An off-centre donor in a parabolic wire and a parallel magnetic field

The confinement has ω_x = 0.5 and ω_y = 0.5, and B = 1 lies along z. In effective atomic units and without spin, H = ½(p + A)² + 0.125(x − 2)² + 0.125y² − 1/r, with A = (−½y, ½x, 0). Enclose E, the lowest level with even parity under z → −z, in the 3D continuum.

Bounds, including intermediate ones, are rounded outwards (lower ones down, upper ones up). Gaps and percentages come from the printed numbers.

Expanded, H = H₀ − 1/r with H₀ = ½p² + 0.25ρ² − ½x + ½L_z + 0.5, where ρ² = x² + y². Its normal modes have Ω⁴ − 1.5Ω² + 0.0625 = 0, or Ω = 0.2071 and 1.207, and motion along z is free. So its spectrum in the sector starts at E₀ ≈ 0.7071.

By the diamagnetic inequality, 0.41(p + A)² − 1/r ≥ −0.5/0.82. The rest of H is at least 0.2304, so E ≥ −0.3794. Giving 0.16p² to the attraction puts its level n = 1 at −0.5/0.32. Then H₀ − 0.16p² has Ω⁴ − 1.18Ω² + 0.0081 = 0, or Ω = 0.08310 and 1.083; and a classical minimum of −4/9, so it's at least 0.1386. Together, E ≥ −1.4239. From above, the trial function e^(−λr) with nℓ, m = 1s, 0 has ⟨H⟩ = 0.5λ² − λ + 0.5 + 0.5/λ², and λ = 1.4 gives E ≤ 0.3352.

To prove E ≥ ε, show that H − ε has no negative eigenvalue. For a share t of the kinetic energy, write H − ε = [t(p² + λ²)/2 − 1/r] + W. The bracket is diagonal in the Sturmians, which are Coulomb functions with the common exponent λ and ⟨1/r⟩ = 1. Its entries are tλn − 1, with n = radial nodes + ℓ + 1, so only the first few are negative. If W ≥ 0, then W ≥ WP(PWP)⁻¹PW for any projector P (Aronszajn), and with P on a few Sturmians that leaves a finite matrix. For one function φ, with w = ⟨s, Wφ⟩ on each Sturmian s, the determinant changes sign, so that one negative eigenvalue is lifted, if ⟨φ, Wφ⟩ + Σw²/(tλn − 1) < 0. Sturmians left out of a table have w = 0.

Take t = 0.3, λ = 1.8 and ε = −0.33. Then H₀ − 0.15p² has Ω⁴ − 1.2Ω² + 0.01 = 0, or Ω = 0.091608 and 1.0916; and a classical minimum of −0.375, so it's at least 0.21660. That is at least ε + tλ²/2 = 0.156, so W ≥ 0. For the single Sturmian φ with nℓ, m = 1s, 0, which L_z annihilates,
  Wφ = [1.26/r − 0.79 + 0.25ρ² − ½x]φ.
The table has each operator's element between s and φ at λ = 1. By scaling, w is their sum with the weights −0.79/1.8 ≈ −0.43889, 0.25/1.8³ ≈ 0.042867 and −0.5/1.8² ≈ −0.15432, plus 1.26 for s = φ.
s (nℓ, m) | overlap | ρ² | x | w | tλn − 1 | w²/(tλn − 1)
1s, 0 | 1 | 2 | 0 | 0.90684 | −0.46 | −1.7877
2s, 0 | −√2/2 | −3√2 | 0 | 0.12847 | 0.08 | 0.20631
2p, 1 | 0 | 0 | −1 | 0.15432 | 0.08 | 0.29768
2p, −1 | 0 | 0 | 1 | −0.15432 | 0.08 | 0.29768
3s, 0 | 0 | 2√3 | 0 | 0.14850 | 0.62 | 0.035568
3p, 1 | 0 | 0 | 1/2 | −0.077160 | 0.62 | 0.0096027
3p, −1 | 0 | 0 | −1/2 | 0.077160 | 0.62 | 0.0096027
3d, 0 | 0 | −√6 | 0 | −0.10500 | 0.62 | 0.017782
4s, 0 | 0 | −1 | 0 | −0.042867 | 1.16 | 0.00158
4d, 0 | 0 | 1 | 0 | 0.042867 | 1.16 | 0.00158
The last column and ⟨φ, Wφ⟩ = 0.90684 add up to −0.0035 < 0. That lifts the bracket's only negative entry, so E ≥ −0.33.

Now P takes all Sturmians with n ≤ N. The upper bound is Rayleigh–Ritz's in the same shells, with its own λ, and both are checked in interval arithmetic.
N | functions | λ | t | lower | upper | gap/binding | seconds, given λ
1 | 1 | 1.9 | 0.29 | −0.31 | 0.34 | 1.2 | 0.01
2 | 4 | 2 | 0.22 | −0.03 | 0.208 | 0.42 | 0.03
3 | 10 | 2 | 0.19 | 0.076 | 0.172 | 0.17 | 0.02
5 | 35 | 2 | 0.18 | 0.132 | 0.1485 | 0.029 | 0.02
7 | 84 | 2.5 | 0.135 | 0.1418 | 0.14451 | 0.0048 | 0.08
10 | 220 | 2.5 | 0.134 | 0.14340 | 0.143628 | 4.0e-4 | 0.4
14 | 560 | 2.5 | 0.134 | 0.143536 | 0.143548 | 2.1e-5 | 2
With E₀ ≈ 0.7071068, the binding energy obeys 0.563558 ≤ E₀ − E ≤ 0.563571, and relative gaps use its lower end. The earlier lower bounds fall short of the best upper one by 93% (diamagnetic inequality), 278% (shared kinetic energy) and 84% (one-function projection).

Perturbation theory from −1/2 adds 1 at first order, and −43/48 (ℓ = 0), −0.5625 (ℓ = 1) and −5/24 (ℓ = 2) at second order. Its total, −1.17, is below the best lower bound by 233% of the binding energy.

Keeping only the lowest angular momenta, at N = 10 and the same λ, with t searched afresh:
max ℓ | its weight in ψ at N = 14 (uncertified) | lower | upper
0 | 0.7450 | −0.21 | 0.31
1 | 0.1841 | 0.060 | 0.185
2 | 0.0468 | 0.117 | 0.161
3 | 0.0163 | 0.1361 | 0.1500
4 | 0.0050 | 0.1405 | 0.1464

The best Ritz function's moments (uncertified), with the first trial's in brackets, are ⟨1/r⟩ ≈ 1.02 (1.40), ⟨x²⟩ ≈ 1.19 (0.510), ⟨y²⟩ ≈ 0.476 (0.510), ⟨z²⟩ ≈ 0.987 (0.510), ⟨x⟩ ≈ 0.719 (0) and ⟨L_z⟩ ≈ −0.285 (0).

Varying a factor on the confining frequencies:
factor | E₀ | binding at least | at most
0.3 | 0.5220 | 0.79793 | 0.79794
0.7 | 0.6103 | 0.67475 | 0.67477
1 | 0.7071 | 0.56355 | 0.56358
1.4 | 0.8602 | 0.46074 | 0.46172

The sector's lowest level of H + gx is concave in g, and its slope is the mean ⟨x⟩. So the chords between lower bounds at ±g and E ≤ 0.143548 enclose that mean.
g | lower at g | lower at −g | mean ≥ | ≤
0.1 | 0.202586 | 0.052118 | 0.59 | 0.92
0.01 | 0.150578 | 0.136186 | 0.703 | 0.737
0.002 | 0.144968 | 0.142090 | 0.710 | 0.729